Ground-state energy of soft matter in 3 dimensions with the flat-topped repulsion exp(−(r/1.4)³)

Identical classical particles lie in 3 dimensions at mean density 1, with the pair energy v(r) = exp(−(r/1.4)³). They may coincide. Bound e₀, the infimum of the energy per particle e over all periodic configurations, with any cell and any number of particles in it.

Bounds are rounded outwards (lower ones down, upper ones up). Unless stated otherwise, gaps come from the printed bounds, and shares of the gap are rounded so that they add up.

Poisson summation gives, for any smooth and rapidly falling radial h,
e = [ĥ(0) − h(0)]/2 + ½ Σ n (v − h)(r) + ½ Σ m ĥ(k),
where n is the mean number of partners at distance r, m ≥ 0 is the Bragg intensity at |k| > 0 (1 for each reciprocal vector of a lattice), and transforms use exp(−2πik·x). The first term is Cohn and Kumar's bound if h ≤ v and ĥ ≥ 0. Numerically v̂(0) = 11.494, and v̂ dips to −0.18 at k = 0.61, so h = v isn't allowed. The bcc crystal has its first Bragg shell at 1.122, and putting that at the dip would take (1.122/0.61)³ = 6.2 particles per site.

The best trial crystal from a wider scan, and four of its rivals, with each pair on a site costing v(0) = 1. Both v and e use the unrounded r, and e covers all shells, with the tail bounded.
crystal | per site | first three r (n) on other sites | v(r) | e, at most
bcc | 6 | 1.983 (48), 2.289 (36), 3.238 (72) | 0.0584, 0.0126, 4.25×10⁻⁶ | 4.1288
fcc | 6 | 2.04 (72), 2.884 (36), 3.533 (144) | 0.0454, 0.000159, 1.05×10⁻⁷ | 4.138
ideal hcp | 6 | 2.04 (72), 2.884 (36), 3.331 (12) | 0.0454, 0.000159, 1.42×10⁻⁶ | 4.138
fcc | 7 | 2.147 (84), 3.037 (42), 3.719 (168) | 0.0271, 3.70×10⁻⁵, 7.2×10⁻⁹ | 4.140
ideal hcp | 7 | 2.147 (84), 3.037 (42), 3.506 (14) | 0.0271, 3.70×10⁻⁵, 1.50×10⁻⁷ | 4.140
Thick alternating slabs of two crystals do better: fcc with 7 per site (volume 0.96 per particle, e ≤ 4.3168) and bcc with 6 per site (volume 1.02 per particle, e ≤ 4.0323). The lever rule gives them 1/3 and 2/3 of the particles, so e₀ ≤ 4.1272.

A certificate of degree 3. With x = 0.3πr² and y = πk²/0.3, the transform takes x, x², x³ times e⁻ˣ to 1.5 − y, 3.75 − 5y + y², 13.125 − 26.25y + 10.5y² − y³ times 0.3^(−3/2) e⁻ʸ. So
h = (0.9987 + 0.1917x + 0.1806x² − 0.03853x³) e⁻ˣ has
ĥ = 0.3^(−3/2) (1.45779375 − 0.0832875y − 0.223965y² + 0.03853y³) e⁻ʸ.
Interval arithmetic proves h ≤ v and ĥ ≥ 0. It's nearly tight at r = 0 (v = 1.000, h = 0.9987), r = 2.17 (v = 0.02414, h = 0.02409) and k = 0.62 (ĥ = 0.00072). With ĥ(0) = 8.8719 it gives e₀ ≥ 3.93.

Higher degrees, verified in the same way, with the best of five widths. Gaps are relative to the correlation energy, 1.620, by which the upper bound undercuts the 5.747 of uncorrelated particles. The shells (uncertified) are the first with a weight over 0.001 in the relaxed optimum, the cheapest n, m ≥ 0 that obey Poisson's formula to that degree. No configuration need have them.
degree | x/πr² | r (n) | k (m) | lower bound | gap | seconds (for that width)
3 | 0.3 | 0 (5.59), 2.172 (96.9) | 0.617 (14.7) | 3.947 | 11% | 0.04
7 | 0.3 | 0 (5.5), 2.135 (88), 3.584 (221) | 0.613 (13.5), 1.029 (33.8) | 4.021 | 6.6% | 0.06
15 | 0.3 | 0 (5.49), 2.13 (87), 3.494 (164) | 0.612 (13.4), 1.004 (25.3) | 4.0291 | 6.1% | 0.09
27 | 0.3 | 0 (5.48), 2.13 (86.9), 3.489 (161) | 0.612 (13.4), 1.003 (24.9) | 4.0293 | 6.0% | 0.2
41 | 0.6 | 0 (5.48), 2.13 (86.9), 3.489 (161) | 0.612 (13.4), 1.003 (24.9) | 4.0293 | 6.0% | 0.3
So 4.0293 ≤ e₀ ≤ 4.1272.

The gap, from unrounded values, shell by shell in the best trial state (within a slab, m is multiplied by its density):
crystal, per site | shell | n or m | share of gap
fcc, 7 | r = 0 | 6 | under 0.1%
fcc, 7 | r = 2.118 | 84 | 0.1%
fcc, 7 | k = 0.578 | 8.33 | 12.5%
fcc, 7 | k = 0.668 | 6.25 | 10.0%
bcc, 6 | r = 0 | 5 | under 0.1%
bcc, 6 | r = 1.996 | 48 | 27.6%
bcc, 6 | k = 0.614 | 11.8 | 0.1%
bcc, 6 | k = 0.868 | 5.88 | 12.2%
The density difference between the slabs, which is intensity near k = 0, supplies 3.8%. Farther shells supply 33.7%.

The last h also proves e₀ ≥ 4.5293ρ − 0.5 at every density ρ. If no two particles are closer than r₀, h ≤ v is only needed beyond it, and degree 41 gives e ≥ 4.0472 for r₀ = 0.1, e ≥ 4.1234 for r₀ = 0.2 and e ≥ 4.240 for r₀ = 0.3. So no configuration that keeps all particles 0.3 apart can reach e₀.